Weighted clusters for the spin-1/2 ring-exchange model on a bond-depleted face-centred cubic lattice, J = (1, 0.8, 1, 0.3), K = −0.2

Spins 1/2 sit on an infinite face-centred cubic lattice with 1/12 of its bonds removed. Its 3D cell has four sites (A1, A2, B, C), and C(1,0,0) is C shifted by (1,0,0) cells. Each cell's 22 bonds form four symmetry classes:
class 1, J₁ = 1: A1–C, A1–C(1,0,0), A1–C(0,−1,0), A1–C(1,−1,0), A2–C, A2–C(−1,0,0), A2–C(0,−1,0), A2–C(−1,−1,0) (making sheets)
class 2, J₂ = 0.8: A1–B, A1–B(1,0,0), A1–B(0,1,0), A1–B(1,1,0), A2–B(0,0,−1), A2–B(−1,0,−1), A2–B(0,1,−1), A2–B(−1,1,−1) (making sheets)
class 3, J₃ = 1: A1–A1(1,0,0), A1–A1(0,1,0), A2–A2(1,0,0), A2–A2(0,1,0) (making sheets)
class 4, J₄ = 0.3: B–B(1,0,0), B–B(0,1,0) (making sheets)
H = Σ J Sᵢ·Sⱼ + K Σ R counts each bond once, with K = −0.2 and ħ = 1. Each cell has a term R on the rings A1–C(0,−1,0)–A2(1,0,0)–C(1,0,0) and A1–C–A2(1,0,0)–C(1,−1,0). It is the cyclic permutation of the four spins plus its inverse. Bound the ground-state energy per site, e.

Bounds are rounded outwards (lower ones down, upper ones up). Gaps and percentages come from the printed numbers.

Let c₁, c₂, c₃, c₄ be the means of ⟨S·S⟩ over each class and r that of ⟨R⟩ over the rings. Then e = 2c₁ + 1.6 c₂ + c₃ + 0.15 c₄ − 0.1 r. One bond has S·S = −3/4, 1/4 at total spin 0, 1, with levels −0.75, 0.25 in classes 1 and 3; −0.6, 0.2 in class 2; −0.225, 0.075 in class 4. R lies between −2 and 2. Term by term, e ≥ −3 × 0.75 − 2 × 0.6 − (1/2) × 0.225 − (1/2) × 0.4 = −3.7625.

Any state bounds e from above. These repeat a unit along the given cell vectors, perhaps with commuting or disjoint gates on top, so that interval arithmetic can evaluate them on the infinite lattice.
optimized unit | repeated by | e ≤
eight unentangled spins | (1,1,0) (1,−1,0) (0,0,1) | −0.6180
one 16-site cluster | (2,−2,0) (1,1,0) (1,−1,1) | −0.7097
one 16-site cluster joined by four 4-site gates | (2,0,0) (1,0,−1) (1,−2,0) | −0.7434

For Anderson's cluster bound, spread one cell's total couplings, 8 for c₁, 6.4 for c₂, 4 for c₃, 0.6 for c₄ and −0.4 for r, over the matching terms in a cluster, to make an operator W. Averaged over its symmetry copies, ⟨W⟩ = 4e in the ground state, so e ≥ λ/4 for its lowest eigenvalue λ. The weights can be tuned, and other terms added with weights that cancel over equivalent places, since neither changes that average. These are four of 19 clusters tried with tuned weights, each the best trade-off of bound and simplicity in its size range, except II, picked as a weaker contrast:
I, a class-1 bond with eleven of its 16 neighbours: A1, C, B(0,1,0), A1(−1,0,0), A1(0,1,0), B(1,0,0), B, B(1,1,0), A2(1,0,0), C(1,0,0), C(0,−1,0), A1(1,0,0), A1(0,−1,0)
II, a triangle with ten of its 21 neighbours: A1, C, A1(0,1,0), C(1,0,0), B(0,1,0), A1(−1,0,0), A1(−1,1,0), A2(1,0,0), A2(1,1,0), C(0,1,0), C(0,−1,0), B, B(0,2,0)
III, A1 with its twelve neighbours and one further site: A1, C, C(1,0,0), C(0,−1,0), C(1,−1,0), A2(1,0,0), A1(1,0,0), A1(−1,0,0), A1(0,1,0), A1(0,−1,0), B, B(1,0,0), B(0,1,0), B(1,1,0)
IV, a class-1 bond with 13 of its 16 neighbours and one further site: A1, C, A1(−1,1,0), B(0,1,0), A1(−1,0,0), A1(0,1,0), B(1,0,0), B, B(1,1,0), C(1,−1,0), A1(1,0,0), A1(0,−1,0), A2(1,0,0), C(1,0,0), C(0,−1,0), A1(1,−1,0)

The table has certified lower bounds on e, with the number of free weights in brackets. The gap is from a row's best bound to the best trial state's energy, relative to 0.7184, that state's depth below the infinite-temperature energy −0.025.
cluster | sites | bonds by class | equal weights | tuned weights | added pair terms | gap | seconds
I | 13 | 12+12+4+4 | −1.1525 | −0.9794 (14) | −0.9655 (29) | 31% | 6
II | 13 | 16+8+5+2 | −1.1547 | −1.0204 (13) | −1.0016 (23) | 36% | 3
III | 14 | 16+12+4+4 | −1.0671 | −0.9236 (3) | none free | 25% | 1
IV | 16 | 18+14+8+4 | −1.0869 | −0.9220 (12) | −0.9054 (24) | 23% | 39
On IV, tuned weights close 48% of the gap from −1.0869 and added pair terms 4.8%.

Number the sites of III from 1 to 14. Each row's terms share its weight evenly.
for | terms | equal weight | mean in a ground state of that W | tuned weight
c₁ | 1–2, 1–3, 1–4, 1–5 | 2 | −0.301 | 5.9
c₁ | 2–6, 3–6, 4–6, 5–6 | 2 | −0.305 | −0.3
c₁ | 2–8, 2–9, 3–7, 3–9, 4–8, 4–10, 5–7, 5–10 | 4 | −0.262 | 2.4
c₂ | 1–11, 1–12, 1–13, 1–14 | 32/15 | −0.112 | 5
c₂ | 7–12, 7–14, 8–11, 8–13, 9–13, 9–14, 10–11, 10–12 | 64/15 | −0.399 | 1.4
c₃ | 1–7, 1–8, 1–9, 1–10 | 4 | 0.089 | 4
c₄ | 11–12, 11–13, 12–14, 13–14 | 0.6 | 0.189 | 0.6
r | 1–2–6–5, 1–4–6–3 | −0.4 | 1.344 | −0.4
Equal weights let c₂ be −0.399 on 7–12 but −0.112 on the equivalent 1–11. Tuning gives these two terms the weights 0.18 and 1.3, and both means become −0.258 in a mixture of the tuned W's lowest states. For total Sᶻ = 0, 1, 2, 3, 4, W's lowest levels are −3.6949, −3.6949, −3.6944, −3.6819, −3.6369, and no other sector goes below the least of them. With these rounded weights, interval Cholesky factorization proves W ≥ −3.6949, so e ≥ −0.9238. The table's −0.9236 comes from a separate certificate, with the weights tuned to seven decimals.

The best lower bound is the table's entry for IV with added pair terms, whose certificate isn't printed. So −0.9054 ≤ e ≤ −0.7434, which is 0.1254 to 0.2874 below the unentangled state's −0.6180. Diagonalizing 20 sites with periods (2,−1,0) (1,2,0) (0,0,1) gives an uncertified −0.8478.
uncertified mean | optimum of cluster IV | best trial state | difference × coefficient in e
c₁ | −0.2859 | −0.2781 | 0.0156
c₂ | −0.2700 | −0.2666 | 0.0054
c₃ | 0.1274 | 0.2162 | 0.0888
c₄ | 0.2264 | 0.2197 | −0.0010
r | 0.6296 | 0.0985 | 0.0531
The last column adds up to 0.1619, which differs from cluster IV's gap of 0.1620 owing to rounding.

Retuning cluster I, without added terms, at other values of K gives these bounds, beside some of its uncertified means:
K | e ≥ | r
−0.8 | −1.4538 | 1.88
−0.6 | −1.2702 | 1.78
−0.4 | −1.1031 | 1.51
0 | −0.9206 | 0.16
0.2 | −0.9646 | −1.03
0.6 | −1.2627 | −1.69
Used as a trial state at another K, the original ground state has energy e + (0.5 r)(K + 0.2), which can't be below that row's bound. Since e ≤ −0.7434, K = 0.2 gives r ≥ (−0.9646 + 0.7434)/0.2 ≥ −1.106.